The ground state's angular momentum in a quantum ring in a non-uniform field

The Hamiltonian H = (−i∇ − A)² − 16r² acts on the continuum ring 1/2 < r < 1, with ∂ψ/∂r = 0 at r = 1/2 and ψ = 0 at r = 1. The field is B = 4 + 12r², in the hole too, so A_φ = 2r + 3r³. Which angular factor e^(imφ) has the lowest level E, and what is E?

Bounds are rounded outwards (lower ones down, upper ones up). Gaps come from the printed numbers.

The enclosed flux is Φ = 2r² + 3r⁴ quanta, and sector m has the potential (m − Φ)²/r² − 16r². Since 0.6875 ≤ Φ ≤ 5, any m < 0 or m > 5 has a higher potential everywhere than the nearer of those two, and can't be lowest. Put r = 1/2 + ½x and call the radial function f(x). For f > 0 obeying the boundary conditions, a sector's lowest level lies within the range of Hf/f (Barta). When its numerator and denominator are expanded in x^j(1 − x)^(n − j), with n the larger degree, Hf/f is a weighted mean of the ratios of their coefficients. Numerical solutions suggest separating the sectors at 7.4.

m = 1: Hf = [−(256 + 512x + 256x²)f″ − (256 + 256x)f′ − (231 + 1304x + 1012x² − 312x³ − 1062x⁴ − 792x⁵ − 300x⁶ − 72x⁷ − 9x⁸)f]/(64 + 128x + 64x²), with f′(0) = 0.
  f = (1 − x)(3 + 3x − x² − x³ − x⁴ + x⁵), f′ = −8x + 10x⁴ − 6x⁵,
  Hf/f = (1355 + 3587x + 5571x² + 1483x³ − 6643x⁴ − 1881x⁵ + 1610x⁶ − 2062x⁷ − 1599x⁸ − 75x⁹ + 411x¹⁰ + 219x¹¹ + 63x¹² + 9x¹³)/(192 + 576x + 512x² − 256x⁴ − 128x⁵ + 64x⁶ + 64x⁷).
The ratios are 1355/192 ≈ 7.06, 21202/3072 ≈ 6.90, 154305/22400 ≈ 6.89, 687036/98560 ≈ 6.97, 2072557/291904 ≈ 7.10, 4443732/614272 ≈ 7.23, 6929888/944448 ≈ 7.34, 7923328/1073664 ≈ 7.38, 6609792/902144 ≈ 7.33, 3942912/553344 ≈ 7.13, 1609728/240960 ≈ 6.68, 411648/70656 ≈ 5.83, 54272/12544 ≈ 4.33, 2048/1024 ≈ 2.00, all below 7.4.

m = 0: Hf = [−(256 + 256x)f″ − 256f′ − (135 + 273x − 93x² − 603x³ − 555x⁴ − 237x⁵ − 63x⁶ − 9x⁷)f]/(64 + 64x).
  f = (1 − x)(3 + 3x − 2x²), f′ = −10x + 6x²,
  Hf/f = (2155 + 3384x − 270x² + 2634x³ + 3288x⁴ + 1170x⁵ − 210x⁶ − 258x⁷ − 99x⁸ − 18x⁹)/(192 + 384x + 64x² − 128x³).
The ratios are 2155/192 ≈ 11.22, 22779/2112 ≈ 10.79, 104382/10048 ≈ 10.39, 276516/27200 ≈ 10.17, 474456/46272 ≈ 10.25, 556080/51392 ≈ 10.82, 451104/37312 ≈ 12.09, 245184/17088 ≈ 14.35, 80256/4480 ≈ 17.91, 11776/512 ≈ 23.00, all above 7.4.

m = 2: Hf = [−(256 + 512x + 256x²)f″ − (256 + 256x)f′ + (185 − 2200x − 1844x² − 72x³ + 966x⁴ + 792x⁵ + 300x⁶ + 72x⁷ + 9x⁸)f]/(64 + 128x + 64x²).
  f = (1 − x)(18 + 18x + 7x² − 16x³ − 4x⁴ + 5x⁵), f′ = −22x − 69x² + 48x³ + 45x⁴ − 30x⁵,
  Hf/f = (8962 + 21586x + 49079x² − 11376x³ − 35316x⁴ + 24289x⁵ + 23946x⁶ − 12148x⁷ − 13338x⁸ − 2472x⁹ + 1671x¹⁰ + 1068x¹¹ + 324x¹² + 45x¹³)/(1152 + 3456x + 3904x² + 1024x³ − 1856x⁴ − 1216x⁵ + 384x⁶ + 320x⁷).
The ratios are 8962/1152 ≈ 7.78, 138092/18432 ≈ 7.49, 1007147/135232 ≈ 7.45, 4516301/601536 ≈ 7.51, 13707019/1807104 ≈ 7.59, 29511724/3865664 ≈ 7.63, 46252736/6049024 ≈ 7.65, 53478816/7001920 ≈ 7.64, 45764960/5989504 ≈ 7.64, 28737152/3737024 ≈ 7.69, 12892160/1652672 ≈ 7.80, 3898368/490752 ≈ 7.94, 703744/87808 ≈ 8.01, 56320/7168 ≈ 7.86, all above 7.4.

m = 3: Hf = [−(256 + 512x + 256x²)f″ − (256 + 256x)f′ + (1113 − 3096x − 2676x² − 456x³ + 870x⁴ + 792x⁵ + 300x⁶ + 72x⁷ + 9x⁸)f]/(64 + 128x + 64x²).
  f = (1 − x)(7 + 7x + 4x² − 6x³), f′ = −6x − 30x² + 24x³,
  Hf/f = (9327 + 7623x + 8592x² − 16410x³ + 10770x⁴ + 25866x⁵ + 13860x⁶ + 552x⁷ − 2985x⁸ − 1449x⁹ − 396x¹⁰ − 54x¹¹)/(448 + 1344x + 1600x² + 576x³ − 512x⁴ − 384x⁵).
The ratios are 9327/448 ≈ 20.82, 110220/6272 ≈ 17.57, 597807/39680 ≈ 15.07, 1942908/149376 ≈ 13.01, 4181472/370816 ≈ 11.28, 6273408/635776 ≈ 9.87, 6788928/766464 ≈ 8.86, 5447424/648320 ≈ 8.40, 3288576/376256 ≈ 8.74, 1451520/142336 ≈ 10.20, 414720/31488 ≈ 13.17, 55296/3072 ≈ 18.00, all above 7.4.

m = 4: Hf = [−(256 + 512x + 256x²)f″ − (256 + 256x)f′ + (2553 − 3992x − 3508x² − 840x³ + 774x⁴ + 792x⁵ + 300x⁶ + 72x⁷ + 9x⁸)f]/(64 + 128x + 64x²).
  f = (1 − x)(2 + 2x + 3x² − 3x³), f′ = 2x − 18x² + 12x³,
  Hf/f = (4594 + 4290x + 12627x² − 16043x³ + 1320x⁴ + 11136x⁵ + 7026x⁶ + 798x⁷ − 1314x⁸ − 666x⁹ − 189x¹⁰ − 27x¹¹)/(128 + 384x + 576x² + 320x³ − 192x⁴ − 192x⁵).
The ratios are 4594/128 ≈ 35.89, 54824/1792 ≈ 30.59, 308197/11456 ≈ 26.90, 1048660/43904 ≈ 23.89, 2358368/111424 ≈ 21.17, 3655168/195584 ≈ 18.69, 3997664/241216 ≈ 16.57, 3134080/208256 ≈ 15.05, 1776128/122944 ≈ 14.45, 716288/47104 ≈ 15.21, 187648/10496 ≈ 17.88, 23552/1024 ≈ 23.00, all above 7.4.

m = 5: Hf = [−(256 + 512x + 256x²)f″ − (256 + 256x)f′ + (4505 − 4888x − 4340x² − 1224x³ + 678x⁴ + 792x⁵ + 300x⁶ + 72x⁷ + 9x⁸)f]/(64 + 128x + 64x²).
  f = (1 − x)(1 + x + 8x² − 6x³), f′ = 14x − 42x² + 24x³,
  Hf/f = (921 + 6785x + 62140x² − 47122x³ − 5938x⁴ + 17718x⁵ + 13860x⁶ + 2640x⁷ − 2271x⁸ − 1215x⁹ − 360x¹⁰ − 54x¹¹)/(64 + 192x + 704x² + 704x³ − 256x⁴ − 384x⁵).
The ratios are 921/64 ≈ 14.39, 16916/896 ≈ 18.88, 180645/6144 ≈ 29.40, 969428/26240 ≈ 36.94, 2972256/74880 ≈ 39.69, 5726848/146560 ≈ 39.08, 7321600/198400 ≈ 36.90, 6389760/184704 ≈ 34.59, 3840512/115520 ≈ 33.25, 1561088/46080 ≈ 33.88, 395264/10496 ≈ 37.66, 47104/1024 ≈ 46.00, all above 7.4.

So the ground state has m = 1. Polynomials fitted to flatten Hf/f about the numerical energies, checked exactly, for it and for m = 2, which lies about 0.606 higher:
degree | E ≥ | E ≤ | m = 2 level ≥ | ≤ | E's gap/splitting | seconds
3 | 5.7 | 14.0 | 2 | 17 | 14 | 0.01
4 | 4.7 | 11.3 | 5.1 | 13.2 | 11 | 0.01
6 | 6.966 | 7.066 | 7.581 | 7.665 | 0.17 | 0.02
8 | 7.0141 | 7.0183 | 7.6203 | 7.6243 | 0.0069 | 0.02
11 | 7.0161621 | 7.0161641 | 7.622216 | 7.622292 | 3.3e-6 | 0.03

The candidate sectors' lowest levels are about 11.200 (m = 0), 7.016 (m = 1), 7.622 (m = 2), 12.691 (m = 3), 21.728 (m = 4) and 34.109 (m = 5).

The lowest sector as B is scaled:
factor | m | lower | upper
0.3 | 0 | 6.2007 | 6.2008
0.55 | 1 | 6.1417 | 6.1418
0.85 | 1 | 6.4857 | 6.4858
1 | 1 | 7.0161 | 7.0162
1.1 | 2 | 7.4753 | 7.4754
So E is lower at factor 0.55 than at 0.3, although the field is stronger.